Bounds on Li₂H₂⁶⁺ (square, R = 2 bohr) carried over from other molecules

Two electrons move in the continuum around fixed nuclei: Li(1), H(1), Li(2) and H(2) go round a square of side R, where R = 2. In atomic units Ĥ = h₁ + h₂ + 1/r₁₂, with h = −∇²/2 − 3/r_Li(1) − 1/r_H(1) − 3/r_Li(2) − 1/r_H(2). Energies omit the nuclear repulsion, 4·3/2 + 1/2.828 + 9/2.828 ≈ 9.536. The point group is D2h, with Li(1) at (1.41, 0, 0), H(1) at (0, 1.41, 0), Li(2) at (−1.41, 0, 0) and H(2) at (0, −1.41, 0). How well do certified results for other charges and sizes bound the energy E of its lowest singlet and triplet, with no new integral?

Bounds are rounded outwards (lower ones down, upper ones up), with L/κ and its weighted sum rounded down and the cost of missing charge up. Percentages come from the printed numbers.

Let another molecule have the certified lower bound L, and fit on some of these centres when enlarged κ times. Scaling gives κT − ΣZ/r + 1/r₁₂ ≥ L/κ with its charges Z, where T is the kinetic energy. Averaging over equivalent placings shares those charges out. From a library of solved molecules of comparable charge and size, a linear program picks some, with weights w that use no more repulsion than Ĥ has (Σw ≤ 1), and leave a share t = 1 − Σwκ ≥ 0 of T. If charges totalling z are missing once w is rounded down, they and tT are bounded like a hydrogenic atom, which costs z²/t for singlets and 5z²/(8t) for triplets. Then E is at least Σ wL/κ less that cost. Each row names a molecule, its charges and the centres that it is put on, and κ is the first two centres' distance here over that in the molecule (rounded up if irrational). The linear program is run with molecules of up to two, three and then four centres, and a run is left out if it closes under a tenth of the remaining gap to the direct upper bound below.

singlets of diatomics | L | κ | Z at Li(1) | Z at H(1) | L/κ | w
Li₂⁴⁺ (3, 3) on Li(1), H(1) | −10.670 | 2/3 = 2/3 | 1.5 | 1.5 | −16.005 | 0.502
B₂⁸⁺ (5, 5) on Li(1), H(1) | −29.508 | 2/2 = 1 | 2.5 | 2.5 | −29.508 | 0.091
B₂⁸⁺ (5, 5) on Li(1), Li(2) | −29.508 | 2.828427/2 ≈ 1.41422 | 5 | 0 | −20.866 | 0.4
C₂¹⁰⁺ (6, 6) on Li(1), H(1) | −43.354 | 2/1.5 = 4/3 | 3 | 3 | −32.516 | 0.005
weighted sum |  | 187129/187500 | 2.9955 | 0.9955 | −19.2288 | 0.998

With z = 2·0.0045 + 2·0.0045 and t = 371/187500, E ≥ −19.2288 − 0.1638 = −19.3926.

singlets of up to three centres | L | κ | Z at Li(1) | Z at H(1) | L/κ | w
Be₃¹⁰⁺ (4, 4, 4) on Li(1), H(1), Li(2) | −27.909 | 2/1.25 = 1.6 | 4 | 2 | −17.444 | 0.146
Be₂⁶⁺ (4, 4) on Li(1), H(1) | −18.805 | 2/2.5 = 0.8 | 2 | 2 | −23.507 | 0.353
Be₂⁶⁺ (4, 4) on Li(1), Li(2) | −18.805 | 2.828427/2.5 ≈ 1.13138 | 4 | 0 | −16.622 | 0.426
weighted sum |  | 0.99796788 | 2.994 | 0.998 | −17.9258 | 0.925

With z = 2·0.006 + 2·0.002 and t = 0.00203212, E ≥ −17.9258 − 0.1260 = −18.0518. From above, the library's best singlet trial function for this shape, that of He₂H₂⁴⁺ (2, 1, 2, 1) on Li(1), H(1), Li(2), H(2), with κ = 0.8, has T ≤ 3.860, 1/r₁₂ ≤ 0.306 and Σ1/r ≥ 2.246 at Li(1)/Li(2) and 0.830 at H(1)/H(2), so E ≤ 3.860/0.8² + (0.306 − 6·2.246 − 2·0.830)/0.8 ≤ −12.506.

triplets of diatomics | L | κ | Z at Li(1) | Z at H(1) | L/κ | w
Li₂⁴⁺ (3, 3) on Li(1), H(1) | −10.670 | 2/3 = 2/3 | 1.5 | 1.5 | −16.005 | 0.502
B₂⁸⁺ (5, 5) on Li(1), H(1) | −29.508 | 2/2 = 1 | 2.5 | 2.5 | −29.508 | 0.091
B₂⁸⁺ (5, 5) on Li(1), Li(2) | −29.508 | 2.828427/2 ≈ 1.41422 | 5 | 0 | −20.866 | 0.4
C₂¹⁰⁺ (6, 6) on Li(1), H(1) | −43.352 | 2/1.5 = 4/3 | 3 | 3 | −32.514 | 0.005
weighted sum |  | 187129/187500 | 2.9955 | 0.9955 | −19.2288 | 0.998

With z = 2·0.0045 + 2·0.0045 and t = 371/187500, E ≥ −19.2288 − 0.1024 = −19.3312.

triplets of up to three centres | L | κ | Z at Li(1) | Z at H(1) | L/κ | w
Be₃¹⁰⁺ (4, 4, 4) on Li(1), H(1), Li(2) | −27.379 | 2/1.25 = 1.6 | 4 | 2 | −17.112 | 0.259
Be₂⁶⁺ (4, 4) on Li(1), Li(2) | −18.805 | 2.828427/2.5 ≈ 1.13138 | 4 | 0 | −16.622 | 0.29
BLi⁶⁺ (5, 3) on Li(1), H(1) | −19.815 | 2/2.5 = 0.8 | 2.5 | 1.5 | −24.769 | 0.32
weighted sum |  | 0.9985002 | 2.996 | 0.998 | −17.1785 | 0.869

With z = 2·0.004 + 2·0.002 and t = 0.0014998, E ≥ −17.1785 − 0.0601 = −17.2386. From above, the library's best triplet trial function for this shape, that of He₂H₂⁴⁺ (2, 1, 2, 1) on Li(1), H(1), Li(2), H(2), with κ = 0.8, has T ≤ 3.919, 1/r₁₂ ≤ 0.300 and Σ1/r ≥ 2.261 at Li(1)/Li(2) and 0.825 at H(1)/H(2), so E ≤ 3.919/0.8² + (0.300 − 6·2.261 − 2·0.825)/0.8 ≤ −12.521.

Solving this system directly shows the losses. In brackets is each bound's distance from the direct upper bound, relative to the ionization energy (the ion's ground energy, from a separate trial function, less this level's upper bound: −6.594 + 12.790 = 6.196 for ¹Ag, −6.594 + 12.789 = 6.195 for ³B₃u):

spin | direct enclosure | direct, without electron repulsion | carried lower bounds | carried upper bound
singlet | [−12.7908994, −12.7908773] | −13.196 (6.5%) | −19.3926 (107%), −18.0518 (85%) | −12.506 (4.6%)
triplet | [−12.78983642, −12.78982957] | −13.162 (6.0%) | −19.3312 (106%), −17.2386 (72%) | −12.521 (4.3%)